A particle in a polyiamond of 23 triangles

·· ·· ·· ▲A ▼B ▲C ▼D ··
·· ·· ·· ▼E ▲F ▼G ▲H ▼I
·· ▲J ▼K ▲L ▼M ▲N ▼O ▲P
▲Q ▼R ·· ▼S ▲T ▼U ▲V ▼W

These equilateral triangles of side 1 are joined along their common edges. Bound the lowest eigenvalue λ₁ of the continuum −∇² with hard walls. How much must be known about the higher levels?

Bounds are rounded outwards (lower ones down, upper ones up), and the tabulated levels μ are rounded down and Ritz values up. Gaps come from the printed bounds.

The area is 23√3/4, so Faber–Krahn gives λ₁ ≥ 1.824. Along the three lattice directions, chord lengths ℓ are at most (4, 4, 4) in M; (4, 4, 3) in F, G, N and O; (4, 3, 3) in H and U. Each chord costs at least π²/ℓ², |∇ψ|² is 2/3 of the three squared derivatives' sum, and no triangle, listed or not, has a smaller Σ1/ℓ² than the first, so λ₁ ≥ (2π²/3)(1/16 + 1/16 + 1/16) ≥ 1.233.

Crouzeix–Raviart functions are linear on each triangle and match only at edge midpoints. Their lowest level μ obeys μu = 16u − 4s, where s sums u over the other edges of an edge's two triangles. By Collatz–Wielandt, the largest s/u for any positive u on the 26 inner edges bounds μ from below:

edge | u | s | s/u ≤
AB | 16 | 21 + 31 = 52 | 3.250
AE | 21 | 16 + 55 = 71 | 3.381
BC | 31 | 16 + 27 + 62 = 105 | 3.388
CD | 27 | 31 + 62 = 93 | 3.445
CG | 62 | 31 + 27 + 81 + 75 = 214 | 3.452
EF | 55 | 21 + 81 + 87 = 189 | 3.437
FG | 81 | 62 + 55 + 87 + 75 = 279 | 3.445
FM | 87 | 55 + 81 + 73 + 91 = 300 | 3.449
GH | 75 | 62 + 81 + 43 + 73 = 259 | 3.454
HI | 43 | 75 + 73 = 148 | 3.442
HO | 73 | 75 + 43 + 83 + 51 = 252 | 3.453
JK | 12 | 5 + 36 = 41 | 3.417
JR | 5 | 12 + 2 = 14 | 2.800
KL | 36 | 12 + 73 + 38 = 123 | 3.417
LM | 73 | 87 + 36 + 38 + 91 = 252 | 3.453
LS | 38 | 36 + 73 + 22 = 131 | 3.448
MN | 91 | 87 + 73 + 83 + 72 = 315 | 3.462
NO | 83 | 73 + 91 + 72 + 51 = 287 | 3.458
NU | 72 | 91 + 83 + 38 + 37 = 249 | 3.459
OP | 51 | 73 + 83 + 20 = 176 | 3.451
PW | 20 | 51 + 17 = 68 | 3.400
QR | 2 | 5 | 2.500
ST | 22 | 38 + 38 = 76 | 3.455
TU | 38 | 72 + 22 + 37 = 131 | 3.448
UV | 37 | 72 + 38 + 17 = 127 | 3.433
VW | 17 | 20 + 37 = 57 | 3.353

So μ ≥ 16 − 4×45/13 = 28/13, from MN. Liu's bound 1/λ₁ ≤ 1/μ + (0.1893h)² allows for what such functions miss on triangles of side h. With h = 1 it gives λ₁ ≥ 1.999. From above, take a continuous piecewise linear ψ with these values on the lattice with h = 1/2, where dots lie on the wall:

                 ·   ·   ·   ·   ·
               ·   4   5   3   ·
             ·   4   9   9   ·   ·   ·
               ·   8  14  12   5   ·
         ·   ·   ·  15  18  13   ·
       ·   1   4  12  19  18  10   ·
     ·   0   ·   7  14  17  13   6   ·
   ·   0   ·   ·   6   9   9   6   ·
 ·   ·   ·       ·   ·   ·   ·   ·

With Σψ² = 3294 and Σψψ′ = 8157 over neighbouring pairs, λ₁ ≤ 32(9882 − 8157)/(9882 + 8157) ≤ 3.061. On finer meshes, the same two methods give:

h | edges | μ | lower | upper | gap/upper | time
1/2 | 121 | 2.5177 | 2.462 | 3.052 | 19% | 10 ms
1/4 | 518 | 2.646 | 2.630 | 2.844 | 7.5% | 20 ms
1/8 | 2140 | 2.6978 | 2.693 | 2.775 | 3.0% | 60 ms
1/16 | 8696 | 2.7188 | 2.717 | 2.751 | 1.2% | 0.6 s (also bounding λ₂ to λ₅)

The finest mesh also proves λ₂ ≥ ρ = 5.29. For a normalized trial state u of energy Λ < ρ and a field σ with div σ = −Λu, let η² = ∫|σ − ∇u|². Lehmann–Goerisch gives 1/λ₁ ≤ 1/Λ + ρη²/(Λ²(ρ − Λ)).

degree | triangles | η² | lower | upper Λ | gap/upper | time
2 | 92 | 0.059 | 2.65 | 2.776 | 4.5% | 20 ms
4 | 92 | 0.0151 | 2.712 | 2.744 | 1.2% | 30 ms
2 | 196, graded | 0.0086 | 2.723 | 2.7414 | 0.67% | 20 ms
4 | 300, graded | 7.2×10⁻⁵ | 2.73371 | 2.733863 | 0.0056% | 70 ms

Keep degree 4 without grading, whose lowest Ritz values are 2.744, 5.321, 7.369 and 9.114. With n states, ρ must bound level n + 1 and exceed the n-th of these.

n | source of ρ | ρ | λ₁ ≥ | gap/2.744
1 | two equal discs (Krahn–Szegő) | 3.64 | 2.683 | 2.2%
1 | h = 1/2 | 4.83 | 2.708 | 1.3%
1 | h = 1/4 | 5.15 | 2.711 | 1.2%
1 | h = 1/16 | 5.29 | 2.712 | 1.2%
2 | h = 1/16 | 7.30 | 2.719 | 0.91%
4 | h = 1/16 | 11.8 | 2.723 | 0.77%